An organic radical with 9 nuclei, in a field

An electron spin 1/2 has H = 400 Sᶻ + Σ A S·I (model values, MHz) with 2 × ¹H (I = 1/2, A = 15), 4 × ¹³C (I = 1/2, A = −6) and 3 × ¹H (I = 1/2, A = −50). Bound the lowest energy E at M = Sᶻ + Σ Iᶻ = −3, 0 and 3.

Bounds are rounded outwards (lower ones down, upper ones up), and the pieces' minima and the coefficients in Hψ/ψ are rounded down. Gains and percentages come from the printed bounds.

A star of bonds has no sign problem, so by Perron–Frobenius each group's total spin K is maximal in the lowest state, K = (1, 2, 3/2). Give each a piece A S·K + βSᶻ − μm, with m = Sᶻ + Kᶻ. These sum to H − μM if Σβ = 400 + 2μ, and then E ≥ μM + the sum of their minima. Their lower Breit–Rabi levels are −A/4 − μm − ½√(A²(K+½)² + 2Aβm + β²), or AK/2 ± β/2 − μm in the stretched states m = ±(K+½). With μ = 0, β = (400, 0, 0) gives E ≥ −207.776 − 6.000 − 37.500 = −251.276 at every M.

Barta's bound is E ≥ min Hψ/ψ for any ψ > 0, with the off-diagonal elements made negative. View a group as 2K qubits with n up, and take ψ = Π zⁿ. To the diagonal energy, flip-flops add −Σ|A|z(2K − n)/2 with the electron up, and −Σ|A|n/(2z) with it down.

M = −3. The basis state Sᶻ = −1/2, Kᶻ = (1, −2, −3/2) gives E ≤ −(400 + 15×1 + 6×2 + 50×3/2)/2 = −251. With μ = −7 the minima are:
  A = 15, β = 424, at m = 1/2: −3.75 + 3.5 − ½√(22.5² + 6360 + 424²) ≥ −216.261
  A = −6, β = −15, at m = −5/2 (stretched): −6 + 7.5 − 17.5 ≥ −16.000
  A = −50, β = −23, at m = −2 (stretched): −37.5 + 11.5 − 14 ≥ −40.000
So E ≥ −216.261 − 16.000 − 40.000 + 21 = −251.261. With z = (28.07, 0.2786, 0.763), Hψ/ψ is at least:
  electron up, Σn = 1: −245.619 + 218.025n₁ − 2.165n₂ − 5.925n₃, least at (0, 0, 1): −251.544
  electron down, Σn = 2: −236 − 7.768n₁ − 7.769n₂ − 7.766n₃, least at (0, 2, 0): −251.538
So E ≥ −251.544 by Barta. Diagonalizing 9 states certifies [−251.25945, −251.25944], with ⟨Kᶻ⟩ ≈ (1.00, −2.00, −1.50).

M = 0. The basis state Sᶻ = −1/2, Kᶻ = (1, 1, −3/2) gives E ≤ −(400 + 15×1 − 6×1 + 50×3/2)/2 = −242. With μ = 3 the minima are:
  A = 15, β = 225.81, at m = 1/2: −3.75 − 1.5 − ½√(22.5² + 3387.15 + 225.81²) ≥ −122.387
  A = −6, β = 166.96, at m = 1/2: 1.5 − 1.5 − ½√(15² − 1001.76 + 166.96²) ≥ −82.309
  A = −50, β = 13.23, at m = −2 (stretched): −37.5 − 6.615 + 6 ≥ −38.115
So E ≥ −122.387 − 82.309 − 38.115 = −242.811. With z = (16.7, 16.7, 1.13), Hψ/ψ is at least:
  electron up, Σn = 4: −299.65 + 132.75n₁ + 47.1n₂ + 3.25n₃, least at (0, 1, 3): −242.8
  electron down, Σn = 5: −236 − 7.95n₁ + 2.82n₂ + 2.876n₃, least at (2, 3, 0): −243.44
So E ≥ −243.44 by Barta. Diagonalizing 22 states certifies [−242.40530, −242.40529], with ⟨Kᶻ⟩ ≈ (1.00, 1.00, −1.50).

M = 3. The basis state Sᶻ = −1/2, Kᶻ = (1, 2, 1/2) gives E ≤ −(400 + 15×1 − 6×2 − 50×1/2)/2 = −189. With μ = 25.9 the minima are:
  A = 15, β = 63.8, at m = 1/2: −3.75 − 12.95 − ½√(22.5² + 957 + 63.8²) ≥ −53.895
  A = −6, β = 49, at m = 3/2: 1.5 − 38.85 − ½√(15² − 882 + 49²) ≥ −58.231
  A = −50, β = 339, at m = 1: 12.5 − 25.9 − ½√(100² − 33900 + 339²) ≥ −164.249
So E ≥ −53.895 − 58.231 − 164.249 + 77.7 = −198.675. With z = (23, 60.99, 8.199), Hψ/ψ is at least:
  electron up, Σn = 7: −1455.805 + 180n₁ + 179.97n₂ + 179.975n₃, least at (0, 4, 3): −196
  electron down, Σn = 8: −236 − 7.827n₁ + 2.95n₂ + 21.95n₃, least at (2, 4, 2): −195.954
So E ≥ −196 by Barta. Diagonalizing 9 states certifies [−195.5592, −195.5591], with ⟨Kᶻ⟩ ≈ (1.00, 2.00, 0.49).

Each bound's distance from the upper end of E's enclosure, relative to that end's gain below the basis state. The last two bounds optimize a log ψ that is quadratic in the n's:
M | gain | pieces | Barta | quadratic, lower | quadratic, upper
−3 | 0.25944 | 0.60% | 110% | −251.25945 (<0.01%) | −251.25944 (<0.01%)
0 | 0.40529 | 100% | 255% | −242.445 (9.8%) | −242.40512 (0.042%)
3 | 6.5591 | 48% | 6.7% | −195.5592 (<0.01%) | −195.5591 (<0.01%)